Is there a bond in the 4fσ state of an electron and the charges 1 and 2/3?

An electron in ℝ³ has H = −½Δ − 1/r_A − 2/(3r_B) in atomic units, with A and B fixed R apart. In ξ = (r_A+r_B)/R and η = (r_B−r_A)/R, the level that becomes 4f in the united atom, 4fσ, has axial angular momentum m = 0, no node in ξ and 3 nodes in η. With its energy E(R), does W = E + 2/(3R) have a well, or dip under its limit at infinite R?

Bounds are rounded outwards (lower ones down, upper ones up), with the well's depth rounded down and distances after "good to" up. The percentage comes from the printed numbers.

1sσ, 2pσ, 3dσ and 4fσ never cross, so at large R they end at −1/2 (n = 1 on A), −2/9 (n = 1 on B), −1/8 (n = 2 on A) and −1/18 (n = 2 on B) (in a tie B's state is lower, as it feels the larger neighbour), 4fσ with parabolic numbers n₁ = 0, n₂ = 1. There W ≈ −1/18 − 1/(3R) − 9/(2R²) − 27/(2R³) (uncertified), which attracts at long range through the charges 1 and −1/3 of the fragments.

With E = −2p²/R², 2r_Ar_B(H−E) is the sum of X = −∂(ξ²−1)∂ + p²(ξ²−1) − (5/3)Rξ on ξ > 1 and Y = −∂(1−η²)∂ + p²(1−η²) − (1/3)Rη on |η| < 1. X's lowest eigenvalue α and Y's fourth β grow with p and cancel at the level, so 4fσ lies above a trial energy exactly when α + β > 0 there. On Laguerre and Legendre series, X and Y are diagonal plus a sum of squares. Dropping the squares beyond a cut gives exact floors under α and β, and zeroing the coefficients beyond it gives ceilings.
An uncertified scan of the curve suggests three distances, and their energies the trial value W = −0.0855, where p² = (1/3)R + 0.04275R²:
R = 15, p² ≈ 14.619: α ≥ −20.03 and β ≥ 20.12, so α + β ≥ 0.09.
R = 20, p² ≈ 23.767: α ≤ −26.35 and β ≤ 26.21, so α + β ≤ −0.14.
R = 25, p² ≈ 35.052: α ≥ −33 and β ≥ 34, so α + β ≥ 1.
So W is under −0.0855 at 20 but above it at 15 and 25, and has a minimum between. Shorter cuts at N Laguerre and L Legendre terms show how many that takes:
N | L | W(15) ≥ | W(20) ≤ | W(25) ≥ | well? | time
2 | 5 | −0.1063 | −0.0792 | −0.1514 | undecided | 8 ms
2 | 7 | −0.0870 | −0.0858 | −0.0846 | undecided | 8 ms
2 | 9 | −0.0851 | −0.0862 | −0.0806 | yes | 9 ms
3 | 11 | −0.0847 | −0.0862 | −0.0802 | yes | 8 ms

Closer triples narrow it. W(18) is at least 0.00013 under W(17) and 0.00040 under W(19). W(17.8) is at least 3.6×10⁻⁷ under W(17.6) and 2.2×10⁻⁵ under W(18). W(17.7) is at least 1.4×10⁻⁷ under W(17.68) and 8.6×10⁻⁸ under W(17.72). So a minimum lies within 0.02 of 17.7, where W ≤ −0.0874.

Here are more enclosures along 4fσ. The kinetic energy T, and W's slope, which the virial theorem gives as −(W+T)/R from unrounded values, are uncertified.
R | E | W + 1/18 | T | slope
11 | [−0.1225, −0.1224] | [−0.0064, −0.0062] | 0.170 | −0.0098
14 | [−0.1292, −0.1291] | [−0.0261, −0.0259] | 0.135 | −0.0038
18 | [−0.1245, −0.1244] | [−0.0320, −0.0318] | 0.0845 | 0.0002
22 | [−0.1144, −0.1143] | [−0.0286, −0.0284] | 0.0567 | 0.0012
28 | [−0.1002, −0.1001] | [−0.0209, −0.0207] | 0.0437 | 0.0012
44 | [−0.0810, −0.0809] | [−0.0103, −0.0101] | 0.0519 | 0.00032
60 | [−0.0736, −0.0735] | [−0.0070, −0.0068] | 0.0540 | 0.00014

To cover the gaps between these points, note that the product RE falls as R grows, with slope −T. So a floor under E at R keeps W ≥ −0.11 inwards as far as (RE + 2/3)/(−0.11):
E(60) ≥ −0.0736 gives RW ≥ −4.416 + 2/3, good to 35.
E(35) ≥ −0.0891 gives RW ≥ −3.1185 + 2/3, good to 23.
E(23) ≥ −0.112 gives RW ≥ −2.576 + 2/3, good to 17.4.
E(17.4) ≥ −0.126 gives RW ≥ −2.1924 + 2/3, good to 13.9.
E(13.9) ≥ −0.13 gives RW ≥ −1.807 + 2/3, good to 10.4.
E(10.4) ≥ −0.12 gives RW ≥ −1.248 + 2/3, good to 5.3.
E(5.3) ≥ −0.0932 gives RW ≥ −0.49396 + 2/3, good to 0.
That is 7 steps. W ≥ −0.093 takes 14 steps (90 ms). W ≥ −0.0883 takes 35 steps (0.2 s).

So the least W for R ≤ 60 is in [−0.0883, −0.0874], a gap of 2.8% of the depth 0.0318 that comes next. 4fσ is bound by at least 0.0318 hartree (0.86 eV) against −1/18. Multiplying both charges by t, at R/t, multiplies E by t² and the repulsion by t³, so it stays bound for t < 1 + 0.0318×17.7/(2/3), which is at least 1.84.